Using the spin of an open shell in a 2-RDM bound: 4 electrons in 6 orbitals of GaC⁻ at 1.62 Å

GaC⁻, with its nuclei 1.62 Å apart along z. We keep 4 electrons in 6 localized ROHF/def2-SVP orbitals of the triplet, and freeze the other 34. Filled in the mean field: 1 = πx(Ga–C). Half filled: 2 = sp(C), 3 = πy(Ga–C). Empty: 4 = πx*(Ga–C), 5 = outer σ(Ga–C), 6 = outer πx(Ga–C). Outer orbitals lie beyond the valence shells.

H = Σ h_pq E_pq + ½ Σ (pq|rs)(E_pq E_rs − δ_qr E_ps), where E_pq = a_p†a_q + b_p†b_q, and a and b annihilate up and down electrons. Our bounds are for this finite model, defined by these rounded integrals, with h_pq = h_qp, (pq|rs) = (qp|rs) = (rs|pq) and all others zero. All energies are in millihartree.
h11 = −1231, h22 = −1359, h33 = −1320, h44 = −837, h55 = −571, h66 = −500, h14 = 301, h16 = 200, h25 = 246, h46 = −124
(11|11) = 396, (11|22) = 390, (11|33) = 386, (11|44) = 339, (11|55) = 312, (11|66) = 355, (22|22) = 514, (22|33) = 430, (22|44) = 336, (22|55) = 392, (22|66) = 361, (33|33) = 462, (33|44) = 330, (33|55) = 339, (33|66) = 351, (44|44) = 333, (44|55) = 276, (44|66) = 313, (55|55) = 331, (55|66) = 303, (66|66) = 340
(12|12) = 20, (13|13) = 19, (14|14) = 92, (15|15) = 10, (16|16) = 56, (23|23) = 25, (24|24) = 16, (25|25) = 81, (26|26) = 12, (34|34) = 10, (35|35) = 11, (36|36) = 8, (45|45) = 10, (46|46) = 51, (56|56) = 27
(11|14) = −89, (11|16) = −62, (11|25) = −79, (11|46) = 47, (22|14) = −121, (22|16) = −72, (22|25) = −124, (22|46) = 63, (33|14) = −102, (33|16) = −69, (33|25) = −96, (33|46) = 56, (44|14) = −43, (44|16) = −67, (44|25) = −67, (44|46) = 20, (55|14) = −82, (55|16) = −42, (55|25) = −76, (55|46) = 42, (66|14) = −75, (66|16) = −50, (66|25) = −67, (66|46) = 38
(12|15) = −3, (12|24) = −14, (12|26) = −3, (12|45) = 8, (12|56) = 14, (13|34) = −9, (13|36) = −2, (14|16) = 29, (14|25) = 51, (14|46) = −58, (15|24) = 5, (15|26) = 7, (15|45) = −4, (15|56) = 1, (16|25) = 44, (16|46) = −26, (23|35) = −6, (24|26) = 1, (24|45) = −7, (24|56) = −12, (25|46) = −40, (26|45) = −5, (26|56) = 5, (34|36) = 3, (45|56) = 3

How cheaply can we narrow the window on the energy E of the lowest triplet, and how much comes from its spin alone? The variational 2-RDM (two-electron reduced density matrix) lower bound, or bootstrap, is a semidefinite program. Its unknowns are the one- and two-body moments (expectation values), and it minimizes ⟨H⟩ under conditions that the true state meets. The moments that it finds, the minimizer, need not be those of any state. They can be taken real, and averaged over spin rotations and the changes of orbitals' signs that leave H unchanged. For an open shell, averaging over rotations makes the program smaller but the bound weaker. We start with the sum rules ⟨N⟩ = 4, ⟨E_pq N⟩ = 4⟨E_pq⟩ and ⟨S²⟩ = 2, and with ⟨O†O⟩ ≥ 0 for every O that removes two electrons (the P condition), adds two (Q) or moves one (G). Our plan from the start is to take the state with Sz = S in place of the average over rotations. In the first step we compare that with some cheap conditions, and then we set a target for the gap. At each later step we try further conditions, going on to larger ones, up to a limit, if none gains much. We shortlist them by their results, and from that list keep the cheapest that meets the target, or else the cheapest that gains at least two thirds as much as the best.

For orbital 1, say, α1 = a1†a1, β1 = b1†b1, α1′ = 1 − α1, n1 = E11, m1 = 2 − n1, q1 = n1 − 1, S1 is its spin, and z1, s1 and d1 project on zero, single and double occupation. A configuration lists the number of electrons in each orbital. The upper bound comes from a truncated configuration-interaction (CI) trial state, here CI in the configurations 211000, 011200, 111100, 101110, 101011, 011101, 011002, 111001, 001111, 011020, 001210 and 021010, at −2855.443. Its main configurations, with their weights rounded down, are 211000 94.6%, 011200 2.7%, 111100 1.8%, 101110 0.35%, 101011 0.13%, 011101 0.10%. We build several such states with the help of full CI, which is affordable here, and pick one with a small error. Full CI also guides the search, by showing how much is left to gain. Numbers are computed in floating point unless they are called proved. Proved bounds are rounded outwards. Unproved energies and gains can be off by 1 in their last digit, as we round them so that they add up. Working uses the printed numbers, an expectation value given without working uses the unrounded moments, and a 0 may be a small number rounded.

Step 1. P, Q and G give −2859.699, which leaves a gap of 4.256. We show a few of the moments, rounded, in units of 10⁻⁵. We mostly pick ones that differ a lot from the trial state's, or that a test below depends on.
moment | meaning | trial state | minimizer
n4 | electrons in πx*(Ga–C) | 7797 | 8121
q2 | excess electrons in sp(C) | −496 | 1395
q3 | excess electrons in πy(Ga–C) | 0 | 879
m1n4 | holes in πx(Ga–C) times electrons in πx*(Ga–C) | 13412 | 16076
m1q3 | holes in πx(Ga–C) times excess electrons in πy(Ga–C) | 0 | −1315
S1·S3 | spin correlation of πx(Ga–C) and πy(Ga–C) | −67 | 851
E41E52 | electrons from πx(Ga–C) to πx*(Ga–C) and from sp(C) to outer σ(Ga–C) | −8008 | −12379
Against the trial state, the minimizer changes the terms of H that move no electrons by +4.80. Among the others, it saves most on moving two electrons from πx(Ga–C) and sp(C) to πx*(Ga–C) and outer σ(Ga–C) (−4.25), then an electron from πx(Ga–C) to πx*(Ga–C) (−2.35).

In this step we search separately for inequalities that involve the total spin, and reserve up to two numbered tests for them, even if other kinds of test promise more. To find the other numbered tests, we scan thousands of simple inequalities at the minimizer, and pick a few that it breaks, favouring short ones with a large estimated gain. For contrast, we sometimes add one that it meets.

(1) Let T = S4 + S6, the spin of πx*(Ga–C) and outer πx(Ga–C), and R = S − T. They must couple to spin 1, so T·S = ½(S² + T² − R²) is 0 if T² = 0, and otherwise has these ranges: T² = ¾, −½ to 1; T² = 2, −1 to 2. So 2 T² + 3 T·S ≥ 0.
⟨T²⟩ = ⟨¾ s4 + ¾ s6 + 2 S4·S6⟩ = ¾(1722) + ¾(243) + 2(−69) ≈ 1336
⟨T·R⟩ = ⟨S1·S4 + S2·S4 + S3·S4 + S4·S5 + S1·S6 + S2·S6 + S3·S6 + S5·S6⟩ = −118 + (−1122) + (−596) + (−132) + (−140) + 33 + 28 + (−57) = −2104
With T·S = T² + T·R, ⟨2 T² + 3 T·S⟩ = ⟨5 T² + 3 T·R⟩ = 5(1336) + 3(−2104) = 368, so it holds. The trial state gives 4650.

(2) An orbital that is empty or doubly occupied acts as a spin ½ (Anderson's pseudospin), which adding a pair flips. W = ¼[(n1 − 1)(n3 − 1) − (E13² + E31²)] is a product of the pseudospins of πx(Ga–C) and πy(Ga–C). It is ¼ or −¾ if neither is singly occupied, and otherwise 0. So W ≤ ¼(1 − s3).
⟨¼(1 − s3) − W⟩ = ⟨¼ − ¼ q3 − ¼ s3 + ¼ m1q3 + ½ E31²⟩ = 25000 − ¼(879) − ¼(99000) + ¼(−1315) + ½(−179) = −388, which is impossible. The trial state gives 0.

(3) X = m1 − n4, or 2 less the electrons in πx(Ga–C) and πx*(Ga–C), takes integer values, so X² ≥ X.
⟨X⟩ = ⟨m1 − n4⟩ = 11869 − 8121 = 3748
⟨X²⟩ = ⟨m1 + n4 + 2 z1 + 2 d4 − 2 m1n4⟩ = 11869 + 8121 + 2(3414) + 2(3200) − 2(16076) = 1066
⟨½X(X − 1)⟩ = ½(1066) − ½(3748) = −1341, which is impossible. The trial state gives 106.

Erdahl's T1 condition is ⟨O†O + OO†⟩ ≥ 0 for any sum O of products of three annihilators. The three-body terms cancel. T2 is like T1, but for products of a creator followed by two annihilators. Braces limit O to some orbitals. Three sets in braces give the orbitals for each of O's three factors. We can ask that a few orbitals have a positive reduced density matrix, with only the electron numbers and spins that the other orbitals can complete. Its higher moments are new unknowns, shared with any other condition on those orbitals.
A condition's cost is its number of Lagrange multipliers: one for an equation or inequality, and r(r + 1)/2 for each spin block with r rows, which makes 2034 for P, Q and G. Its least eigenvalue is that of its matrix at the current minimizer, in the moments' units, with a row for each distinct product of operators. Its gain is the rise in the bound when we add it and solve again. A density matrix has a row for each allowed state. Higher moments are chosen to make the least eigenvalue as large as possible, even where kept conditions share them.
Instead of averaging over rotations, we can take the member |ψ⟩ of the multiplet with Sz = S. Its up and down moments are then separate unknowns, the sum rules say that N↑ − 3, N↓ − 1 and S₊ = Σ a_p†b_p annihilate it, and each block has one change in Sz instead of one spin.
To search for good orbitals for a type of condition, we estimate the gains of many choices, solve with up to three of the most promising, and list the best. Other candidates may just take the orbitals of a numbered test. In all we solve with 15 conditions, and list 8.
condition | cost | least eigenvalue | gain
(2) alone | 1 | – | 0.074
density matrix of {1,3} | 14 | −478 | 0.223
(3) for every choice of orbitals | 15 | – | 0.485
T2 on {1,3,4} | 423 | −1418 | 0.616
density matrix of {1,2,3,4} | 426 | −90 | 2.908
T1 on {2,3}{1,2,3,4}{1,3,4,5} | 510 | −1132 | 1.938
T1 on {1,2,3,4,6} | 875 | −1321 | 2.409
P, Q and G for Sz = S | 5772 | – | 3.996
Taking Sz = S gains most in this table, but we put a low cap on the others' cost. Adding all of T1 instead would gain 2.883 at a cost of 2695. As planned, we take Sz = S from now on, and the gap falls to 0.260. We set a target of 0.02.

Step 2.
moment | meaning | trial state | minimizer
m1 | holes in πx(Ga–C) | 8312 | 8441
s2 | sp(C) singly occupied | 99500 | 99391
α1 − β1 | spin density of πx(Ga–C) | 1455 | 1507
α2 − β2 | spin density of sp(C) | 98349 | 98275
E41E52 | electrons from πx(Ga–C) to πx*(Ga–C) and from sp(C) to outer σ(Ga–C) | −8008 | −8483

Spin-resolved P, Q and G count only the part of O|ψ⟩ whose spin equals its Sz = M ≥ 0. With O′ = [S₊, O] and O″ = [S₊, O′], its squared norm is ⟨O†O⟩ − ⟨O′†O′⟩/(2M + 2) + ⟨O″†O″⟩/(2(2M + 2)(2M + 3)).
(4) O = a2a5 leads to M = 0, and has O′ = a5b2 + b5a2 and O″ = −2 b5b2.
⟨O†O⟩ = ⟨α2α5⟩ = 3
⟨O′†O′⟩ = ⟨β2α5 + α2β5 − 2 a2†b5†b2a5⟩ = 4 + 8 − 2(0) = 12
⟨O″†O″⟩ = ⟨4 β2β5⟩ = 4(0) = 0
So the part with that spin has a squared norm proportional to 12⟨O†O⟩ − 6⟨O′†O′⟩ + ⟨O″†O″⟩ = 12(3) − 6(12) + 0 = −36, which is impossible. The trial state gives 43. Mixing in 36/79 ≈ 46% of the trial state would repair it, so alone it can close at most that much of the gap.

(5) This tests the amplitude for moving two electrons from πx(Ga–C) and outer πx(Ga–C) to sp(C) and outer σ(Ga–C) with the T2 operators u = b1†a2a5, v = b5†a5a6 and w = b2†a4a5, writing (u,v) for ⟨u†v + vu†⟩.
(u,u) = ⟨β1′α2α5 + β1α2′α5′⟩ = ⟨1 − β1′ − α2 − α5 + β1′α2 + β1′α5 + α2α5⟩ = 100000 − 4974 − 98900 − 549 + 4092 + 330 + 3 = 2
(v,v) = ⟨α5β5′α6 + α5′β5α6′⟩ = ⟨β5 − α5β5 + α5α6 − β5α6⟩ = 16 − 8 + 85 − 2 = 91
(w,w) = ⟨β2′α4α5 + β2α4′α5′⟩ = ⟨β2 − β2α4 − β2α5 + α4α5⟩ = 625 − 558 − 4 + 166 = 229
(u,v) = ⟨a2†b5†b1a6⟩ = −22
(u,w) = ⟨−a4†b1†b2a2⟩ = −27
(v,w) = ⟨a4†b5†b2a6⟩ = −1
For O = 9u + 2v + w, (O,O) = 81(2) + 4(91) + 229 + 36(−22) + 18(−27) + 4(−1) = −527, which is impossible. The trial state gives 58.

A triangle inequality says that the probabilities of an occupation pattern on three spin orbitals and of its opposite have a nonnegative sum.
We solve with 14 conditions, and list 10.
condition | cost | least eigenvalue | gain
(4) alone | 1 | – | 0.005
(5) with any coefficients | 6 | −6.4 | 0.009
density matrix of {1,2,5} | 116 | – | 0.025
T1 on {1,2,3,5} | 620 | −8.5 | 0.008
T1 on {2,5}{1,4,6}{1,4,6} | 642 | −56 | 0.168
all triangle inequalities | 880 | −4.1 | 0.001
spin-resolved P | 906 | −10 | 0.033
spin-resolved Q | 906 | 0 | 0.000
T2 on {1,2,4,5,6}†{5}{2,4} | 1040 | −16 | 0.020
spin-resolved G | 3960 | −16 | 0.041
We keep T1 on {2,5}{1,4,6}{1,4,6}, and the gap falls to 0.092.

Step 3.
moment | meaning | trial state | minimizer
q2 | excess electrons in sp(C) | −496 | −452
s2 | sp(C) singly occupied | 99500 | 99442
α1 − β1 | spin density of πx(Ga–C) | 1455 | 1516
α2 − β2 | spin density of sp(C) | 98349 | 98278
E61E52 | electrons from πx(Ga–C) to outer πx(Ga–C) and from sp(C) to outer σ(Ga–C) | −5131 | −5218

(6) O = 3 a2a5 + a1a4 leads to M = 0, and has O′ = a4b1 + b4a1 + 3 a5b2 + 3 b5a2 and O″ = −2 b4b1 − 6 b5b2.
⟨O†O⟩ = ⟨α4 − α1′α4 + 9 α2α5 + 6 a2†a5†a4a1⟩ = 4072 − 3172 + 9(3) + 6(−49) = 633
⟨O′†O′⟩ = ⟨α4 + β4 − β1′α4 − α1′β4 − 2 a1†b4†b1a4 + 9 β2α5 + 9 α2β5 − 18 a2†b5†b2a5 − 6 a5†b2†b4a1 + 6 a5†b2†b1a4 + 6 a2†b5†b4a1 − 6 a2†b5†b1a4⟩ = 4072 + 3754 − 3704 − 2828 − 2(−243) + 9(6) + 9(7) − 18(0) − 6(49) + 6(−25) + 6(−36) − 6(−28) = 1405
⟨O″†O″⟩ = ⟨4 β4 − 4 β1′β4 + 36 β2β5 + 24 b2†b5†b4b1⟩ = 4(3754) − 4(3754) + 36(0) + 24(0) = 0
So the part with that spin has a squared norm proportional to 12⟨O†O⟩ − 6⟨O′†O′⟩ + ⟨O″†O″⟩ = 12(633) − 6(1405) + 0 = −834, which is impossible. The trial state gives 134.

We solve with 12 conditions, and list 8.
condition | cost | least eigenvalue | gain
(6) alone | 1 | – | 0.010
T1 on {1,2,5} | 92 | −5.0 | 0.004
density matrix of {1,2,5} | 116 | – | 0.020
T1 on {2,4}{2,5}{1,2,5} | 326 | −5.0 | 0.004
T2 on {1,4,6}†{6}{2,5} | 384 | −13 | 0.014
spin-resolved P | 906 | −7.2 | 0.015
spin-resolved Q | 906 | 0 | 0.000
spin-resolved G | 3960 | −12 | 0.012
We keep the density matrix of {1,2,5}, and the gap falls to 0.072.

Step 4.
moment | meaning | trial state | minimizer
m1 | holes in πx(Ga–C) | 8312 | 8383
s2 | sp(C) singly occupied | 99500 | 99455
α1 − β1 | spin density of πx(Ga–C) | 1455 | 1500
α2 − β2 | spin density of sp(C) | 98349 | 98295
E61² | a pair from πx(Ga–C) to outer πx(Ga–C) | −6113 | −6247
Against the trial state, the minimizer changes the terms of H that move no electrons by +0.204. Among the others, it saves most on moving a pair from πx(Ga–C) to outer πx(Ga–C) (−0.075), then two electrons from πx(Ga–C) and sp(C) to outer σ(Ga–C) and outer πx(Ga–C) (−0.067), then two electrons from πx(Ga–C) and sp(C) to πx*(Ga–C) and outer σ(Ga–C) (−0.053).

T2′ extends T2 by letting each of its two squares add its own single annihilators, on any of the same orbitals, to O.
We solve with 20 conditions, and list 12. From a long list like this one we also drop some at random, but never the best of all.
condition | cost | least eigenvalue | gain
density matrix of {1,4,6} | 116 | – | 0.004
T1 on {3}{1,4,6}{1,4,6} | 168 | −2.8 | 0.003
all triangle inequalities | 880 | −1.3 | 0.000
spin-resolved P | 906 | −5.3 | 0.004
spin-resolved Q | 906 | 0 | 0.000
T2 on {1,4,6}†{2,6}{5,6} | 1020 | −11 | 0.011
T2′ on {1,4,6} | 1896 | −2.1 | 0.003
T2 on {1,4,6}†{2,6}{4,5,6} | 2592 | −13 | 0.018
T1 on {1,2,4,5,6} | 2660 | −5.3 | 0.004
T1 on {3,4}{1,2,3}{1,2,4,5,6} | 3180 | −2.9 | 0.003
spin-resolved G | 3960 | −10 | 0.008
T2′ on {1,4,6}†{5,6}{1,2,4,5,6} | 6782 | −15 | 0.035
We keep T2′ on {1,4,6}†{5,6}{1,2,4,5,6}, and the gap falls to 0.037.

Step 5. The unit is now 10⁻⁶.
moment | meaning | trial state | minimizer
q3 | excess electrons in πy(Ga–C) | 0 | −19
s2 | sp(C) singly occupied | 994995 | 994822
α1 − β1 | spin density of πx(Ga–C) | 14547 | 14765
α2 − β2 | spin density of sp(C) | 983494 | 983261
E61E52 | electrons from πx(Ga–C) to outer πx(Ga–C) and from sp(C) to outer σ(Ga–C) | −51314 | −51963

(7) X = α3 + β3 − α6 takes integer values, so X(X − 1) ≥ 0.
⟨½X(X − 1)⟩ = ⟨α6 + α3β3 − α3α6 − β3α6⟩ = 2776 + 3 − 2742 − 53 = −16, which is impossible. The trial state gives 0.

We solve with 11 conditions, and list 10.
condition | cost | least eigenvalue | gain
density matrix of {3,6} | 21 | – | 0.000
(7) for every choice of orbitals | 30 | – | 0.000
T2 on {3}†{1,6}{4,6} | 122 | −18 | 0.000
density matrices of {1,3,6}, {2,3,6}, {3,4,6} and {3,5,6} | 464 | – | 0.000
spin-resolved Q | 906 | 0 | 0.000
spin-resolved P | 906 | −12 | 0.001
T2 on {1,4,6}†{2,6}{4,5,6} | 2592 | −2.1 | 0.000
spin-resolved G | 3960 | −33 | 0.002
all of T1 | 8610 | −16 | 0.001
T2 on {1,4,5,6}†{4,5,6}{1,2,4,6} | 14904 | −60 | 0.020
The last addition has cut the gain of T2 on {1,4,6}†{2,6}{4,5,6} from 0.018 to 0.000. We keep T2 on {1,4,5,6}†{4,5,6}{1,2,4,6}, and the gap falls to 0.017.

That meets the target. All three spin-resolved conditions, in place of our additions, would leave 0.198. Leaving out each addition in turn would lose 0.011, 0.002, 0.000 and 0.020. So T2′ on {1,4,6}†{5,6}{1,2,4,5,6}, the costliest that the target can spare, could now be dropped, which would save 6782 and leave a gap of 0.017. For comparison, P, Q and G for Sz = S would leave 0.076 with all of T1 at a cost of 8610, or 0.003 with all of T2′ at a cost of 109632.

For the conditions that we kept, the Lagrange multipliers write H as a constant plus terms with nonnegative expectation values (a sum-of-squares certificate, too long to print). Rounding them and the trial state, checking in exact arithmetic and rounding the result outwards proves −2855.461 ≤ E ≤ −2855.443.
Evaluating the certificate in the trial state shows where the remaining gap is, rounded so as to add up: 0.001 in P, 0.003 in G, 0.003 in T1 on {2,5}{1,4,6}{1,4,6} and 0.010 in T2 on {1,4,5,6}†{4,5,6}{1,2,4,6}. The other conditions have under 0.001 each. Full CI gives −2855.446, so 0.003 of the gap is the trial state's own error.